Rotational levels of ¹²⁷I³⁵Cl up to J = 80

For the ¹Σ⁺ state of ¹²⁷I³⁵Cl, let ρ = r/(2.338 Å) > 0 be the scaled bond length and z = 1 − 1/ρ. At rotational quantum number J, in cm⁻¹,

H_J = 0.1125(−d²/dρ² + J(J + 1)/ρ²) + V, V = 326900z² − 510000z³ − 481000z⁴ − 1793000z⁵ + 33000000z⁶.

The constant B = 0.1125 belongs to the reduced mass 27.415 u. V was fitted to CCSD(T)/def2-TZVPP energies from 2.14 to 2.65 Å (rms error 1 cm⁻¹ about its unrounded minimum) and made to keep a single well outside that range; the rounded numbers define H_J.

Bound the lowest eigenvalue E(J) for J ≤ 80, and the rotational constant B₀ = 0.1125⟨1/ρ²⟩ of the J = 0 state. All claims are about this model, not about experiment.

Bounds, including the coefficients of linear ones, the range of B₀'s percentage change and any figure marked "at least", are rounded outwards (lower ones down, upper ones up). Gaps and percentages come from the printed numbers.

By Sturm's theorem V ≥ 243300z² for all z < 1. The right side is Kratzer's potential, 243300/ρ² − 486600/ρ + 243300. Its 1/ρ² term joins the centrifugal one, leaving a Coulomb problem at any J. With g = 243300/0.1125 = 2162666.67 and n = ½ + √(g + (J + ½)²),

E(J) ≥ 243300·(1 − g/n²).

At J = 0, n = 1471.100869 and E ≥ 165.3; at J = 80, n = 1473.302402 and E ≥ 891.4. The curve 243000z², also under V and with its own g = 2160000.00, gives a lower bound β on the next level when n is raised by 1.

Trial functions ρ^p exp(−bρ) have rational moments. For J = 0 take p = 1702.2 and b = 1700, so that (3404.4 − k)⟨zᵏ⁺¹⟩ = (4.4 − 2k)⟨zᵏ⟩ + k⟨zᵏ⁻¹⟩ and ⟨z⟩ = 0.00129, ⟨z²⟩ = 0.00029474, ⟨z³⟩ = 7.94×10⁻⁷, ⟨z⁴⟩ = 2.60×10⁻⁷, ⟨z⁵⟩ = 6.60×10⁻¹⁰ and ⟨z⁶⟩ = 3.81×10⁻¹⁰. The kinetic energy is 0.1125·1700²/3403.4 = 95.529 and ⟨V⟩ = 96.349 − 0.405 − 0.125 − 0.001 + 0.013. The sum ε, rounded up below, is an upper bound, and with the variance σ² Temple's lower bound is ε − σ²/(β − ε).

J | Kratzer's bound | p | b | ε | σ² | β | Temple's bound
0 | 165.3 | 1702.2 | 1700 | 191.36 | 40.3 | 495.2 | 191.22
20 | 212.5 | 1702.4 | 1700 | 238.50 | 40.3 | 542.3 | 238.36
40 | 349.5 | 1699.1 | 1696 | 375.34 | 40.7 | 679 | 375.20
60 | 576.0 | 1697.3 | 1693 | 601.66 | 40.7 | 905 | 601.52
80 | 891.4 | 1696 | 1690 | 917.08 | 40.7 | 1219.8 | 916.93

At J = 80 the gap between the bounds, relative to the rotational energy 725.7, is 3.5% with Kratzer's curve (200 ms) and 0.021% with Temple's (60 ms, given β). Mixing in the powers ρ^(p−2) to ρ^(p+2) gives [917.037800, 917.037871], or 9.8×10⁻⁶% (3 ms, given β, p and b), and with ρ^(p−4) to ρ^(p+4) the gap is 1.4×10⁻⁷% (7 ms). Those nine functions give 191.324442 ≤ E(0) ≤ 191.324443, 238.460496 ≤ E(20) ≤ 238.460497, 375.301705 ≤ E(40) ≤ 375.301706, 601.620159 ≤ E(60) ≤ 601.620160 and 917.037860 ≤ E(80) ≤ 917.037861.

H_J is linear in λ = J(J + 1), so E is a minimum of linear functions and concave in λ. It lies above the chord from λ = 0 to 6480, and below the line given by the J = 0 trial function, whose ⟨1/ρ²⟩ is 3400²/(3404.4·3403.4). For all 81 values of J at once,

191.324 + 0.111992λ ≤ E(J) ≤ 191.36 + 0.112243λ.

At J = 40 (λ = 1640) this reads 374.99088 ≤ E ≤ 375.43852. The chord loses 0.31 there, against 26 for Kratzer's curve.

B₀ is the slope at λ = 0, so it lies between the slopes of the chords on either side. The operator is just as well defined for the unphysical λ = ±¼. Thirteen functions give E ≥ 191.2963816376 at λ = −¼, E ≤ 191.3244428965 at 0 and E ≥ 191.3525041503 at ¼, so 0.112245015 ≤ B₀ ≤ 0.112245036. Zero-point motion thus changes the rotational constant of ¹²⁷I³⁵Cl by −0.2267% to −0.2266%. Dunham's first-order estimate, with ω = 2√(0.1125·326900) and a₁ = −510000/326900 − 2, is B + 3B²(1 + a₁)/ω = 0.11224656, too high by at least 1.5×10⁻⁶.

Concavity also makes the rigid rotor E(0) + B₀λ an upper bound. Its certified excess, beside the usual centrifugal estimate (0.1125²/326900)λ², is:

J | excess | estimate
20 | [0.006851, 0.006863] | 0.0068295
40 | [0.104560, 0.104598] | 0.104130
60 | [0.521036, 0.521116] | 0.51862
80 | [1.63427, 1.63442] | 1.62570

At J = 80 the estimate is too low by at least 0.0085.

Gaps and ratios use the printed bounds unless stated. Intermediate decimals and uncertified values are each rounded from full precision.